Ground state of a quantum graph with one independent loop and three Dirichlet ends

The wires are BC, DE, DG, EF, GH, GJ, IO of length 1; BD, CF, FI, IK, EO of length 2; AB, CO of length 3. On each, the Hamiltonian is −d²/dx². At an end marked O, ψ = 0. At the vertices A to K, ψ is continuous and its outgoing slopes add up to zero. Bound the lowest level λ₁.

Bounds are rounded outwards (lower ones down, upper ones up), and the tabulated energies are rounded up. Gaps come from the printed bounds.

The total length is 23, and cutting AB, DG, GH, GJ or IK would isolate a part from O, so rearrangement onto an interval with one free end gives λ₁ ≥ π²/2116 ≥ 0.00466.

The torsion function w solves −w″ = 1. Its vertex values, named after the vertices, obey Σ(own − neighbour's)/ℓ = Σℓ/2, summed over a vertex's wires, of lengths ℓ:

2A − 2B = 9
−2A + 11B − 6C − 3D = 18
−6B + 11C − 3F = 18
−B + 5D − 2E − 2G = 4
−2D + 5E − 2F = 4
−C − 2E + 4F − I = 5
−2D + 6G − 2H − 2J = 3
−2G + 2H = 1
−F + 4I − K = 5
−2G + 2J = 1
−I + K = 2

So (A, B, C, D, E, F, G, H, I, J, K) = (11585, 9524, 7752, 8946, 6596, 6628, 10091, 10320, 3278, 10320, 4194)/458.

wire | ℓ | w, with x from the first end | maximum | ∫w | ∫w²
AB | 3 | 11585/458 − x²/2 | 25.295 at A | 71.3843 | 1703.97
BC | 1 | 4762/229 − 1543x/458 − x²/2 | 20.79 at B | 18.9436 | 360.11
BD | 2 | 4762/229 + 169x/458 − x²/2 | 20.86 at x = 169/458 | 40.9942 | 840.57
CF | 2 | 3876/229 − 52x/229 − x²/2 | 16.93 at C | 32.0640 | 515.10
DE | 1 | 4473/229 − 2121x/458 − x²/2 | 19.53 at D | 17.0506 | 292.92
DG | 1 | 4473/229 + 3x − x²/2 | 22.03 at G | 20.8661 | 435.92
EF | 1 | 3298/229 + 261x/458 − x²/2 | 14.56 at x = 261/458 | 14.5200 | 210.83
FI | 2 | 3314/229 − 1217x/458 − x²/2 | 14.47 at F | 22.2955 | 257.51
GH | 1 | 10091/458 + x − x²/2 | 22.53 at H | 22.3661 | 500.26
GJ | 1 | 10091/458 + x − x²/2 | 22.53 at J | 22.3661 | 500.26
IK | 2 | 1639/229 + 2x − x²/2 | 9.157 at K | 16.9811 | 144.89
CO | 3 | 3876/229 − 1897x/458 − x²/2 | 16.93 at C | 27.6386 | 326.59
EO | 2 | 3298/229 − 1420x/229 − x²/2 | 14.40 at E | 15.0684 | 148.14
IO | 1 | 1639/229 − 3049x/458 − x²/2 | 7.157 at I | 3.6619 | 17.68

For a positive function, the least value of −w″/w is a lower bound (Barta), so λ₁ ≥ 1/max w ≥ 0.03953. As a trial state, w gives λ₁ ≤ ∫w/∫w² ≈ 346.201/6254.75, at most 0.05536.

A bound on λ₂ comes from the trace of the Green function. Between vertices it is the inverse R of the conductance matrix, and 229R has the lower triangle

A: 1105
B: 418 418
C: 273 273 318
D: 250 250 183 384
E: 166 166 138 222 250
F: 165 165 162 171 174 264
G: 250 250 183 384 222 171 613
H: 250 250 183 384 222 171 613 842
I: 55 55 54 57 58 88 57 57 182
J: 250 250 183 384 222 171 613 613 57 842
K: 55 55 54 57 58 88 57 57 182 57 640

Setting ψ = 0 at all vertices lowers no level, and reduces Σ1/λₙ by T = Σℓ(Rᵤᵤ + Rᵤᵥ + Rᵥᵥ)/3 = (5823 + 1009 + 2104 + 1488 + 856 + 1381 + 688 + 1068 + 2068 + 2068 + 2008 + 954 + 500 + 182)/687 = 7399/229. It leaves the lowest levels π²/9 and π²/9. So 1/λ₁ ≤ T + 9/π², or λ₁ ≥ 0.03010, and 1/λ₂ ≤ T + 18/π² − 1/0.05536, or λ₂ ≥ 0.0622.

The energy of w is 346.201/6254.75 ≈ 0.05535, and its variance is 23/6254.75 − 0.05535² ≈ 0.000614. Temple's bound is 0.05535 − 0.000614/(0.0622 − 0.05535), which leaves nothing. Each further step solves −v″ = w and replaces w by v. The table gives its energy and variance, and Temple's bound both with λ₂ ≥ 0.0622 and with λ₂ ≥ 0.188, which an exact count of levels proves.

step | upper | variance | lower, with 0.0622 | with 0.188 | smaller gap/upper | time so far
1 | 0.055351 | 0.000614 | no bound | 0.05072 | 8.4% | <1 ms
2 | 0.0538205 | 1.349×10⁻⁵ | 0.05221 | 0.05371 | 0.21% | 2 ms
3 | 0.05375622 | 6.14×10⁻⁷ | 0.0536835 | 0.0537516 | 0.0086% | 4 ms
4 | 0.053753135 | 3.04×10⁻⁸ | 0.05374953 | 0.05375290 | 0.00044% | 6 ms